The vertical singlet–triplet gap of AsO⁺, by partitioning

AsO⁺ has a bond of 1.57 Å, with z pointing from As to O. Ĥ is the Coulomb Hamiltonian of 10 electrons (30 more are frozen) in 8 orbitals: 8σ² 9σ² 10σ² 4π⁴ of Hartree–Fock (RHF) in cc-pVTZ, and the 3 virtual combinations closest to the STO-3G space. Its rounded integrals define a finite-basis problem, not the continuum one. Energies are in mEh, with totals counted from E(RHF) = −2308.790 Eh. The Fock levels are 8σ −1612 (76% on O), 9σ −1027 (59% on As), 10σ −810 (51% on As), 4π −795 (75% on O), 5π −222 (76% on As) and 11σ 115 (67% on As). Percentages are uncertified weights of orbitals on atoms and, below, of vectors in excitations i → a of the RHF determinant (only the largest are listed). The active orbitals are then relaxed to minimize the mean energy of the two states below (CASSCF), and keep their names.

Bound G = E(triplet) − E(singlet) between the lowest states of each spin in these orbitals (labels in C₂v), from growing sets of perturbatively selected configurations. Bounds are rounded outwards. Widths are taken from the printed bounds; other table entries, intermediate steps and diagnostics use unrounded values.

As an exception, the bounds on G come from the printed bounds on the two energies. The Ritz bound U is rounded up.

Each set starts from the heaviest configuration in its spin's lowest state, as found by an untimed diagonalization. The kept configurations give a Ritz bound U, with residual r. Replacing Ĥ's block among the others by anything smaller gives a lower bound, as a small Schur complement. Two choices are a flat floor q, and a scaled diagonal U + κ(D − U), with D each configuration's mean energy. The best q and κ are found from that whole block, and proved by Cholesky factorizations. For small r, the scaled bound is usually about U − e₂/κ, where e₂ = Σr²/(D − U) is the second-order correction.

The singlet (328 ¹A₁ states) starts from RHF's occupations. Its largest second-order terms are 117 (4π² → 5π²), 62.7 (10σ 4π → 5π 11σ) and 15.5 (8σ 4π → 5π 11σ). With a residual norm of 494.31 and q = 111, the flat bound is 60.51 − √(50.49² + 494.31²) ≈ −436.4.
kept | ms | U | ‖r‖ | q | flat bound | e₂ | κ | scaled bound | state that limits κ
1 | 21 | 10.1 | 494 | 111 | −436.4 | 239 | 0.21 | −380.0 | 85% 4π → 5π
4 | 20 | −50.8 | 374 | 113 | −363.7 | 107 | 0.29 | −279.9 | 83% 4π → 5π
12 | 19 | −99.7 | 294 | 355 | −293.0 | 47.2 | 0.57 | −182.3 | 45% 10σ² → 5π²
33 | 20 | −129.0 | 163 | 434 | −305.7 | 11.6 | 0.61 | −150.4 | 58% 4π² → 5π²
73 | 26 | −137.2 | 92.9 | 835 | −147.6 | 3.26 | 0.67 | −142.5 | 15% 8σ 9σ 4π → 5π³
148 | 39 | −139.7 | 46.9 | 965 | −142.1 | 0.712 | 0.72 | −140.9 | 26% 10σ² 4π → 5π³
With 73 kept, the scaled bound is 2.0 under the uncertified −140.470, and the flat one 7.1.

The triplet (360 ³A₁ states) starts from 4π → 5π. Its largest second-order terms are 38.2 (4π² → 5π²), 32.0 (10σ 4π² → 5π² 11σ) and 25.6 (4π³ → 5π³). With a residual norm of 415.07 and q = 141, the flat bound is 132.69 − √(8.31² + 415.07²) ≈ −282.5.
kept | ms | U | ‖r‖ | q | flat bound | e₂ | κ | scaled bound | state that limits κ
1 | 24 | 124.4 | 415 | 141 | −282.5 | 163 | 0.10 | −232.6 | 92% 4π → 5π
4 | 27 | 95.0 | 323 | 141 | −301.6 | 75.9 | 0.22 | −179.5 | 90% 4π → 5π
13 | 25 | 79.3 | 279 | 157 | −232.9 | 53.2 | 0.34 | −70.0 | 87% 4π → 5π
38 | 26 | 44.6 | 206 | 462 | −60.4 | 21.8 | 0.61 | 6.2 | 54% 10σ → 11σ
79 | 31 | 27.1 | 86.9 | 464 | 1.6 | 3.40 | 0.63 | 20.9 | 38% 10σ → 11σ
163 | 49 | 23.54 | 25.1 | 772 | 22.55 | 0.249 | 0.71 | 23.15 | 37% 8σ 10σ 4π → 5π³
With 79 kept, the scaled bound is 2.4 under the uncertified 23.275, and the flat one 22. Plain U − e₂ is no bound: with 13 kept it gives 26.1, above that 23.275. Ignoring the signs outside the kept 79, as Gershgorin's discs do, would cut κ from 0.63 to −0.12.

Factorizations show that no other symmetry of either spin in this space falls below its bound. Row by row, with the better lower bound, G lies in [−242.7, 504.4], [−128.7, 374.9], [29.7, 261.6], [135.2, 195.0], [158.1, 169.6] and [162.85, 164.44]. The last is [4.431, 4.475] eV, with a width of 0.97% of the uncertified |G| = 163.7 mEh. In this space the singlet is lower, as row 3 is the first to show.

Varying As–O, with new orbitals and about 45% kept:
As–O | singlet | energy | triplet | energy | G
1.40 Å | ¹A₁, 92% RHF's occupations | [−83.93, −83.30] | ³B₂, 93% 10σ → 5π | [120.8, 122.1] | [204.10, 206.03]
1.57 Å | ¹A₁, 88% RHF's occupations | [−140.9, −139.7] | ³A₁, 93% 4π → 5π | [23.15, 23.54] | [162.85, 164.44]
1.80 Å | ¹A₁, 80% RHF's occupations | [−110.3, −108.5] | ³A₁, 89% 4π → 5π | [−10.78, −10.04] | [97.72, 100.26]
2.10 Å | ¹A₁, 43% RHF's occupations | [−36.3, −33.2] | ³A₁, 60% 4π → 5π | [11.2, 13.5] | [44.4, 49.8]
2.50 Å | ¹A₁, 33% 4π 10σ → 5π 11σ | [38.41, 39.03] | ³A₁, 30% 4π² 10σ → 5π² 11σ | [50.70, 51.22] | [11.67, 12.81]

So G falls at each step from 1.40 Å to 2.50 Å.